Electron capture from B⁴⁺ (n = 2) into O⁷⁺ (n = 3)

An electron in ℝ³ has H = −½Δ − 8/r_A − 5/r_B in atomic units, with A and B fixed R apart. In ξ = (r_A+r_B)/R and η = (r_B−r_A)/R, the level 3pσ of OB¹²⁺ has axial angular momentum m = 0, one node in ξ and one node in η, and 4dσ has one more in η (the names are those of the united atom). How close do their energies E come for 4 ≤ R ≤ 6.5?

Bounds are rounded outwards (lower ones down, upper ones up). Percentages and the tables' bounds on the gap come from the printed numbers.

A's n = 3 parabolic state with n₁ = 1, n₂ = 1 has E ≈ −32/9 − 5/R + 45/(16R³), and B's n = 2 state with n₂ = 0 has E ≈ −25/8 − 8/R + 24/(5R²) − 48/(25R³). To order 1/R these uncertified curves meet at 3/(31/72) = 6.97, and with all their terms at 5.24. Their combinations have 1 + 0 = 1 or 2 nodes in η.

With E = −2p²/R², 2r_Ar_B(H−E) is the sum of X = −∂(ξ²−1)∂ + p²(ξ²−1) − 13Rξ on ξ > 1 and Y = −∂(1−η²)∂ + p²(1−η²) − 3Rη on |η| < 1. Both levels use X's second eigenvalue α, with Y's second or third β. Those never coincide, so 3pσ and 4dσ can't cross. As α + β grows with p and vanishes at a level, the level is above a trial energy exactly when α + β > 0 there. On Laguerre and Legendre series, X and Y are diagonal plus a sum of squares. Dropping the squares beyond a cut gives exact floors under α and β, and zeroing the coefficients beyond it gives ceilings.
At R = 5.225 and p = 7.8375, 3pσ has α ≤ −29.187 and β ≤ 29.185, so α + β ≤ −0.002, and 4dσ has α ≥ −29.188 and β ≥ 29.191, so α + β ≥ 0.003. In Y, 61.43(1−η²) − 15.68η crests at η = −0.13 with the value 62.4, 33.2 above 3pσ's β ≈ 29.2, so the electron has to tunnel from B to A.

At 5.225, cuts at N Laguerre and L Legendre terms give:
N | L | 3pσ | 4dσ | apart by at least | time
3 | 6 | [−5.13, −4.48] | [−4.94, −4.12] | overlap | 10 ms
3 | 8 | [−4.80, −4.49] | [−4.52, −4.44] | overlap | 10 ms
3 | 10 | [−4.523, −4.499] | [−4.505, −4.496] | overlap | 10 ms
3 | 12 | [−4.5042, −4.4997] | [−4.5034, −4.4990] | overlap | 10 ms
4 | 12 | [−4.50063, −4.50027] | [−4.49984, −4.49961] | 0.00043 | 10 ms
4 | 14 | [−4.500302, −4.500297] | [−4.499653, −4.499647] | 0.000644 | 10 ms

From 4 to 6.5 the two trade places. The last column has each one's probability (uncertified) of being on B's side of the crest in Y's potential.
R | 3pσ | 4dσ | gap ≤ | on B
4 | [−4.871, −4.870] | [−4.783, −4.782] | 0.089 | >0.99, <0.01
5.21 | [−4.5037, −4.5036] | [−4.5026, −4.5025] | 0.0012 | 0.90, 0.10
5.22 | [−4.50138, −4.50137] | [−4.50066, −4.50065] | 0.00073 | 0.70, 0.30
5.225 | [−4.5002979, −4.5002978] | [−4.4996485, −4.4996484] | 0.000650 | 0.49, 0.51
5.23 | [−4.49930, −4.49929] | [−4.49859, −4.49858] | 0.00072 | 0.28, 0.72
5.24 | [−4.4975, −4.4974] | [−4.4964, −4.4963] | 0.0012 | 0.09, 0.91
6.5 | [−4.318, −4.317] | [−4.253, −4.252] | 0.066 | <0.01, >0.99

A table says nothing between its rows, but the product RE falls as R grows, by the virial theorem. So on a stretch [x, y] the gap is at least (y × 4dσ's floor at y − x × 3pσ's ceiling at x)/y. For instance,
on [6.406, 6.5], (6.406×4.328 − 6.5×4.253)/6.5 ≥ 0.0124;
on [6.319, 6.406], (6.319×4.339 − 6.406×4.268)/6.406 ≥ 0.0120;
on [6.239, 6.319], (6.239×4.348 − 6.319×4.282)/6.319 ≥ 0.0109;
on [5.22517, 5.22547], (5.22517×4.50026 − 5.22547×4.49956)/5.22547 ≥ 0.000441;
on [5.22487, 5.22517], (5.22487×4.50032 − 5.22517×4.49962)/5.22517 ≥ 0.000441;
on [5.22457, 5.22487], (5.22457×4.50038 − 5.22487×4.49968)/5.22487 ≥ 0.000441;
on [4.026, 4.104], (4.026×4.86 − 4.104×4.752)/4.104 ≥ 0.0156;
on [4, 4.026], (4×4.87 − 4.026×4.775)/4.026 ≥ 0.0635.
199 stretches prove a gap of at least 0.000400, 334 stretches (7.5 s) prove 0.000600, and 632 stretches (11 s) prove 0.000640. So the least gap is in [0.000640, 0.000650], which fixes it to 1.6%; its top end is 0.021% of B⁴⁺'s n = 2 binding energy.

The slopes of the two series differ by 3/R² − 9.6/R³ + 14.2/R⁴ = 0.0616 at R = 5.23. With that, Landau–Zener theory (no bound) gives even odds of capture in one passage at the radial speed π(0.000650)²/(2 ln 2 × 0.0616) = 1.6×10⁻⁵.